Order of two Bloch levels at Γ in a body-centred cubic lattice with space group I4̄3d

A particle in the infinite continuum has H = −∇² + V, with

V = −6 C₁
C₁ = sin 3x cos 3y cos 2z + cyclic

Lengths are in units of a/2π and energies of (2πħ/a)²/2m, for a cube of side a. Reciprocal vectors G = (h, j, l) have integer entries with h + j + l even, and |G|² = h² + j² + l².

At Bloch vector k = (0, 0, 0), sector A is even under (x, y, z) → (y + π/2, x + π/2, z + π/2) and (y + π/2, −x + 3π/2, −z + π/2). Sector B is odd under (−y + 3π/2, −x + π/2, z + π/2), (−z + π/2, y + π/2, −x + 3π/2) and (y + π/2, x + π/2, z + π/2). Bound their lowest levels, E_A and E_B, and Δ = E_B − E_A. “+ cyclic” adds the two images, under x → y → z → x, of all the terms before it in its sum.

Bounds and percentage ranges are rounded outwards (lower limits down, upper ones up). Percentages, and bounds on Δ for this V, come from the printed numbers.

Term by term V ≥ −(6×3) = −18, and subdividing the cell proves V ≥ v = −8.49.

Sector A has symmetrized waves of kinetic energy 0, 2, 4, …, of which 16 are needed.

function | kinetic energy t | mean square
f₁ = 1 | 0 | 1
f₂ = cos 4x + cos 4y | 16 | 1
f₃ = sin 3x cos 3y cos 2z | 22 | 1/8
f₄ = cos 3x cos 2y sin 3z + cos 2x sin 3y cos 3z | 22 | 1/4
f₅ = cos 6x − cos 6y | 36 | 1
f₆ = sin 6x cos y sin z + sin x sin 6y cos z | 38 | 1/4
f₇ = cos x sin y sin 6z | 38 | 1/8
f₈ = cos 6x cos 4y − cos 4x cos 6y | 52 | 1/2
f₉ = cos 4x cos 6z − cos 4y cos 6z | 52 | 1/2
f₁₀ = sin 6x cos 5y sin z + sin 5x sin 6y cos z | 62 | 1/4
f₁₁ = sin 6x cos y sin 5z + sin x sin 6y cos 5z | 62 | 1/4
f₁₂ = cos 5x sin y sin 6z + cos x sin 5y sin 6z | 62 | 1/4
f₁₃ = cos 6x cos 6z + cos 6y cos 6z | 72 | 1/2
f₁₄ = sin 6x cos 5y sin 5z + sin 5x sin 6y cos 5z | 86 | 1/4
f₁₅ = cos 5x sin 5y sin 6z | 86 | 1/8
f₁₆ = cos 6x cos 4y cos 6z + cos 4x cos 6y cos 6z | 88 | 1/4

C₁f₁ = f₃ + f₄
Vf₁ = −6 f₃ − 6 f₄
C₁f₄ = (1/4) f₁ + (1/8) f₂ + (1/8) f₅ + (1/8) f₆ + (1/4) f₇ + (1/8) f₈ + (1/8) f₉ + (1/8) f₁₀ + (1/8) f₁₁ + (1/4) f₁₂ − (1/8) f₁₃ + (1/8) f₁₄ + (1/4) f₁₅ − (1/8) f₁₆
Vf₄ = −1.5 f₁ − 0.75 f₂ − 0.75 f₅ − 0.75 f₆ − 1.5 f₇ − 0.75 f₈ − 0.75 f₉ − 0.75 f₁₀ − 0.75 f₁₁ − 1.5 f₁₂ + 0.75 f₁₃ − 0.75 f₁₄ − 1.5 f₁₅ + 0.75 f₁₆

So f₁ has energy θ = 0, and squared couplings (after normalization) w₃ = 6²/8 = 4.5 and w₄ = 6²/4 = 9. Orthogonal to f₁ and f₄, H ≥ t + v ≥ 2 − 8.49 = −6.49. So E = −6.5 is a lower bound if the Schur complement of H − E on f₁ and f₄ is nonnegative. Each other function lowers that by at most the product of its couplings over t + v − E, which leaves [[a, b], [b, c]], with
a = 6.5 − 4.5/20.01 ≥ 6.275
c = 7.125 − 0.5625/14.01 − 0.5625/34.01 − 0.421875/36.01 − 0.5625/50.01 − 0.84375/60.01 − 0.28125/70.01 − 0.421875/84.01 − 0.140625/86.01 ≥ 7.02
b = −1.5
As a > 0 and ac ≥ b², E_A ≥ −6.5. From above, f₁ + u f₄ has energy (−3 u + 5.5 u²)/(1 + 0.25 u²), and u = 0.27 gives E_A ≤ −0.40.

Sector B starts at t = 2, 4, 10, …, of which eleven are needed.

function | t | mean square
g₁ = sin(x + y) + sin(x − y) + cyclic | 2 | 3
g₂ = cos 2x cos 2y cos 2z | 12 | 1/8
g₃ = sin 3x sin 2y cos z + cos 3x sin y sin 2z + cyclic | 14 | 3/4
g₄ = cos 4x sin y cos z + cyclic | 18 | 3/8
g₅ = sin 5x cos y + cos 5x sin z + cyclic | 26 | 3/2
g₆ = sin 4x cos 3y sin z − sin 4x cos y sin 3z + cyclic | 26 | 3/4
g₇ = sin 4x cos 3y sin 3z + cyclic | 34 | 3/8
g₈ = cos 4x cos 4y cos 2z + cyclic | 36 | 3/8
g₉ = cos 5x cos 4y sin z + sin 5x cos y cos 4z + cyclic | 42 | 3/4
g₁₀ = sin(5x + 5y) + sin(5x − 5y) + cyclic | 50 | 3
g₁₁ = sin 5x cos 5y cos 4z + cyclic | 66 | 3/8

C₁g₁ = (3/2) g₂ − (1/2) g₃ − (1/2) g₆ + g₇ − (1/2) g₈
Vg₁ = −9 g₂ + 3 g₃ + 3 g₆ − 6 g₇ + 3 g₈
C₁g₂ = (1/16) g₁ + (1/8) g₄ + (1/8) g₅ + (1/8) g₉ + (1/16) g₁₀ + (1/8) g₁₁
Vg₂ = −0.375 g₁ − 0.75 g₄ − 0.75 g₅ − 0.75 g₉ − 0.375 g₁₀ − 0.75 g₁₁

Here θ = 2, and w₂ = 9²/24 = 3.375, w₃ = 3²/4 = 2.25, w₆ = 3²/4 = 2.25, w₇ = 6²/8 = 4.5 and w₈ = 3²/8 = 1.125. Keeping g₁ and g₂, with E = −4.5 below 4 − 8.49:
a = 6.5 − 2.25/10.01 − 2.25/22.01 − 4.5/30.01 − 1.125/32.01 ≥ 5.987
c = 0.6875 − 0.0703125/14.01 − 0.28125/22.01 − 0.140625/38.01 − 0.140625/46.01 − 0.0703125/62.01 ≥ 0.661
b = −0.375
As a > 0 and ac ≥ b², E_B ≥ −4.5. From above, g₁ + u g₂ has energy (2 − 0.75 u + 0.5 u²)/(1 + (1/24) u²), and u = 0.87 gives E_B ≤ 1.68.

So far −4.1 ≤ Δ ≤ 8.18, which leaves the order open. Now let P project on a sector's n functions of least kinetic energy, listed above or not. Ritz's upper bound ignores the rest. Schur's lower bound keeps the couplings to them, but lowers V to −8.49 among them. Aronszajn's lowers W = V + 8.49 ≥ 0 to WP(PWP)⁻¹PW, and also bounds the second level, which Temple's inequality needs.

sector | n | Ritz (upper) | Schur | Aronszajn | Temple | (upper − best lower)/splitting | time
A | 1 | 0.00 | −6.50 | −6.50 | no bound | 355% | 4 ms
A | 3 | 0.00 | −2.50 | −2.50 | no bound | 137% | 4 ms
A | 7 | 0.00 | −0.94 | −0.85 | no bound | 46% | 7 ms
A | 18 | 0.00 | −0.94 | −0.85 | −11.80 | 46% | 9 ms
A | 43 | −0.6009 | −0.6080 | −0.6077 | −0.7782 | 0.37% | 16 ms
A | 98 | −0.6025 | −0.6076 | −0.6074 | −0.7479 | 0.27% | 41 ms
A | 202 | −0.60601 | −0.60698 | −0.60697 | −0.64492 | 0.052% | 0.2 s
B | 1 | 2.00 | −4.50 | −4.50 | no bound | 355% | 4 ms
B | 3 | 2.00 | 0.19 | 0.44 | −58.63 | 85% | 5 ms
B | 7 | 1.50 | 1.12 | 1.14 | −4.97 | 20% | 4 ms
B | 16 | 1.41 | 1.16 | 1.17 | −2.29 | 13% | 6 ms
B | 36 | 1.2286 | 1.2240 | 1.2241 | 1.0847 | 0.25% | 9 ms
B | 80 | 1.22485 | 1.22461 | 1.22461 | 1.21265 | 0.013% | 20 ms
B | 176 | 1.2246335 | 1.2246322 | 1.2246322 | 1.2245264 | 7.1×10⁻⁵% | 60 ms

Hence 1.8306422 ≤ Δ ≤ 1.8316035, and A is lower. The table's percentages take the splitting as 1.83112285. Among all the levels at this k (uncertified), E_A is band 1.

First-order perturbation theory gives Δ = 2. Second order gives 0 − 13.5/22 ≈ −0.61364 for A, which is provably too low, by 0.36% to 0.42% of |Δ|. For B it gives 2 − 3.375/10 − 2.25/12 − 2.25/24 − 4.5/32 − 1.125/34 ≈ 1.20754, which is provably too low, by about 0.93% of |Δ|.

With λV in place of V, the two unrounded second-order sums predict Δ ≈ 2 − 0.1788 λ².

λ | predicted | certified Δ
−1 | 1.82 | [1.83, 1.84]
0.25 | 1.99 | [1.98, 1.99]
0.5 | 1.96 | [1.95, 1.96]
1 | 1.82 | [1.83, 1.84]
2 | 1.28 | [1.40, 1.43]
4 | −0.861 | [0.34, 0.58]